Choosing moments to bound the energy of the cation of borepin in the Hubbard model

The neutral parent is C₆H₇B, with the SMILES B1C=CC=CC=C1. Its seven heavy atoms, numbered in that order, have one π orbital each, and the seven bonds are 1–2–…–7 and 1–7. The Hamiltonian is H = −t Σ hᵢⱼ + Σ εᵢnᵢ + U Σ nᵢ↑nᵢ↓, where hᵢⱼ = Σσ (c†ᵢσ cⱼσ + h.c.) hops along a bond. Here t = 1 and U = 2, so energies are in units of t. The site energy εᵢ is 2 on boron 1, and 0 elsewhere.

E₀ is the lowest energy of this finite lattice model with five π electrons. Which of 12 families of constraints raise a lower bound on it most cheaply?

Bounds are rounded outwards (lower ones down, upper ones up), and in the table of candidates, shares between 1.5% and 2% are rounded down. Unless stated otherwise, gaps and percentages come from the printed numbers.

The Hückel levels are −1.876, −1.247, −0.843, 0.445, 0.896, 1.802 and 2.822, so five free electrons leave an open shell, with one in the orbital at −0.843, at a total of −7.09. With the interaction, the best determinant found gives E₀ ≤ −5.2789, and a Lanczos vector of spin 1/2 over 735 determinants gives E₀ ≤ −5.5977. Their difference, 0.3188, serves as the correlation energy.

A ground state chosen with total Sᶻ = ½ makes the matrix ⟨A†B⟩ positive semidefinite for A, B in any list of operators, and has ⟨A†(Σnᵢ − 5)⟩ = ⟨A†(Sᶻ − ½)⟩ = 0, so the least ⟨H⟩ under these conditions is a lower bound. The first list has 1, cᵢσ, nᵢ, nᵢ↑nᵢ↓, cᵢ↑cᵢ↓, the spins Sᵢ and their adjoints. Averaging over the symmetry (2↔7, 3↔6, 4↔5) leaves 159 unknown moments, and the bound is −7.0892, which up to rounding is no better than dropping the interaction. No state has the optimal moments found. They make atom 3 empty, single and double with probabilities p₀ = 0.109, p₁ = 0.891 and p₂ = 0.000, for which Cauchy–Schwarz limits √(⟨h₂₃⟩² + ⟨h₃₄⟩²) to √(8p₁)(√p₀ + √p₂) = 0.88, yet they have √(1.444² + 1.207²) = 1.88.

At atom 1 the equations of motion are
  [c₁↑, H] = 2c₁↑ − c₂↑ − c₇↑ + 2n₁↓c₁↑,
  [n₁↓c₁↑, H] = 4n₁↓c₁↑ − (n₁↓c₂↑ − S⁻₁c₂↓ + c†₂↓c₁↑c₁↓) − (n₁↓c₇↑ − S⁻₁c₇↓ + c†₇↓c₁↑c₁↓).
They suggest some of these 12 candidates, each taken together with adjoints, spin-rotated images and i ↔ j:
- Hubbard operators: nᵢ↓cᵢ↑ on the 7 atoms
- spin-flip hops: c†ᵢ↑cⱼ↓ on the 7 bonds
- triplet pairs: cᵢ↑cⱼ↑ on the 7 bonds
- spin-dressed electrons: Sᶻᵢcⱼ↑ + S⁻ᵢcⱼ↓ on the 7 bonds
- charge-dressed electrons: nᵢcⱼ↑ on the 7 bonds
- pair-dressed holes: c†ⱼ↓cᵢ↑cᵢ↓ on the 7 bonds
- electron triples: cᵢ↑cᵢ↓cⱼ↑ on the 7 bonds
- exchange operators: Sᵢ·Sⱼ on the 7 bonds
- distant spin dressings: Sᶻᵢcₖ↑ + S⁻ᵢcₖ↓ on the 7 pairs i, k two bonds apart
- distant charge dressings: nᵢcₖ↑ on the 7 pairs i, k two bonds apart
- three-site operators: the spin-½ parts of c†cc, one factor per atom, on the 7 connected triples
- two-site density matrices: ρ ⪰ 0 on the 7 bonds

Each round tries every candidate left. The table gives the share of the remaining gap that it closes, and in brackets the moments that it adds. Of those that close at least 2% and a third of the round's largest share, the best per added moment is kept. A row ends when its family is kept. We stop after six rounds. Figures for sets whose bounds aren't printed use unrounded values.

candidate | round 1 | round 2 | round 3 | round 4 | round 5 | round 6
Hubbard operators | 79% (66) | 65% (44)
spin-flip hops | 8% (168) | 11% (154) | 0.4% (154) | 1% (140) | 1.6% (125) | 1% (118)
triplet pairs | 0% (60) | 0% (53) | 0% (53) | 0% (53) | 2% (38) | 0% (38)
spin-dressed electrons | 0% (186) | 34% (164) | 61% (234)
charge-dressed electrons | 26% (176) | 10% (154) | 31% (224) | 26% (349) | 35% (453)
pair-dressed holes | 52% (161) | 34% (147) | 23% (217) | 35% (349)
electron triples | 0% (128) | 0% (112) | 0% (112) | 0% (104) | 10% (60) | 4% (60)
exchange operators | 0% (66) | 0% (66) | 0% (66) | 0% (66) | 0% (66) | 0% (59)
distant spin dressings | 0% (186) | 0.1% (186) | 27% (234) | 26% (402) | 32% (507) | 37% (612)
distant charge dressings | 0% (176) | 0% (176) | 7% (224) | 6% (382) | 13% (494) | 18% (530)
three-site operators | 0% (925) | 0% (925) | 17% (1115) | 47% (1545) | 55% (1766) | 71% (1967)
two-site density matrices | 46% (22)

round | added | moments | largest block | seconds for the kept set | E₀ ≥ | gap/correlation energy
1 | two-site density matrices | 181 | 11 | 0.05 | −6.4033 | 253%
2 | Hubbard operators | 225 | 11 | 0.07 | −5.8786 | 88%
3 | spin-dressed electrons | 459 | 15 | 0.2 | −5.7065 | 34%
4 | pair-dressed holes | 808 | 22 | 0.5 | −5.6688 | 22%
5 | charge-dressed electrons | 1261 | 29 | 1.6 | −5.6436 | 14%
6 | distant spin dressings | 1873 | 36 | 4.2 | −5.6267 | 9.1%

The spin-dressed electrons work together with the two-site density matrices: they raise the bound by under 0.001 in round 1, but by 0.274 in round 2. Once the Hubbard operators are in, the gain from pair-dressed holes falls from 0.272 to 0.065. Leaving one family out of the final set multiplies its gap by 1.00 (two-site density matrices), 5.8 (Hubbard operators), 3.1 (spin-dressed electrons), 1.90 (pair-dressed holes), 1.68 (charge-dressed electrons) and 1.58 (distant spin dressings).

Here are some uncertified moments of the optima found, beside the symmetry-averaged trial state's. Spin correlations are left out where the energy needn't fix them yet.

moment | round 1 | round 2 | round 6 | trial state
⟨n₁⟩ | 0.280 | 0.262 | 0.224 | 0.216
⟨n₂⟩ | 0.789 | 0.809 | 0.799 | 0.799
⟨n₃⟩ | 0.775 | 0.804 | 0.841 | 0.848
⟨n₄⟩ | 0.796 | 0.756 | 0.748 | 0.745
⟨n₁↑n₁↓⟩ | 0.000 | 0.003 | 0.004 | 0.003
⟨n₂↑n₂↓⟩ | 0.027 | 0.051 | 0.077 | 0.081
⟨n₃↑n₃↓⟩ | 0.050 | 0.081 | 0.113 | 0.120
⟨n₄↑n₄↓⟩ | 0.040 | 0.060 | 0.080 | 0.084
⟨h₁₂⟩ | 0.779 | 0.712 | 0.615 | 0.597
⟨h₂₃⟩ | 1.155 | 1.223 | 1.304 | 1.330
⟨h₃₄⟩ | 1.186 | 1.125 | 1.147 | 1.153
⟨h₄₅⟩ | 1.190 | 1.055 | 1.029 | 1.019
⟨S₁·S₂⟩ | – | – | −0.020 | −0.016
⟨S₂·S₃⟩ | – | – | −0.260 | −0.265
⟨S₃·S₄⟩ | – | – | −0.184 | −0.181
⟨S₄·S₅⟩ | – | – | −0.122 | −0.113

The mean occupations per one-electron orbital, each rounded on its own, are:

level | round 1 | round 2 | round 6 | trial state
−1.876 | 1.998 | 1.956 | 1.950 | 1.946
−1.247 | 1.574 | 1.688 | 1.880 | 1.924
−0.843 | 1.401 | 1.182 | 1.023 | 0.996
0.445 | 0.008 | 0.101 | 0.059 | 0.049
0.896 | 0.017 | 0.066 | 0.048 | 0.043
1.802 | 0.0003 | 0.006 | 0.033 | 0.034
2.822 | 0.001 | 0.002 | 0.007 | 0.008

With the multipliers checked in interval arithmetic, the families kept give −5.6267 ≤ E₀ ≤ −5.5977.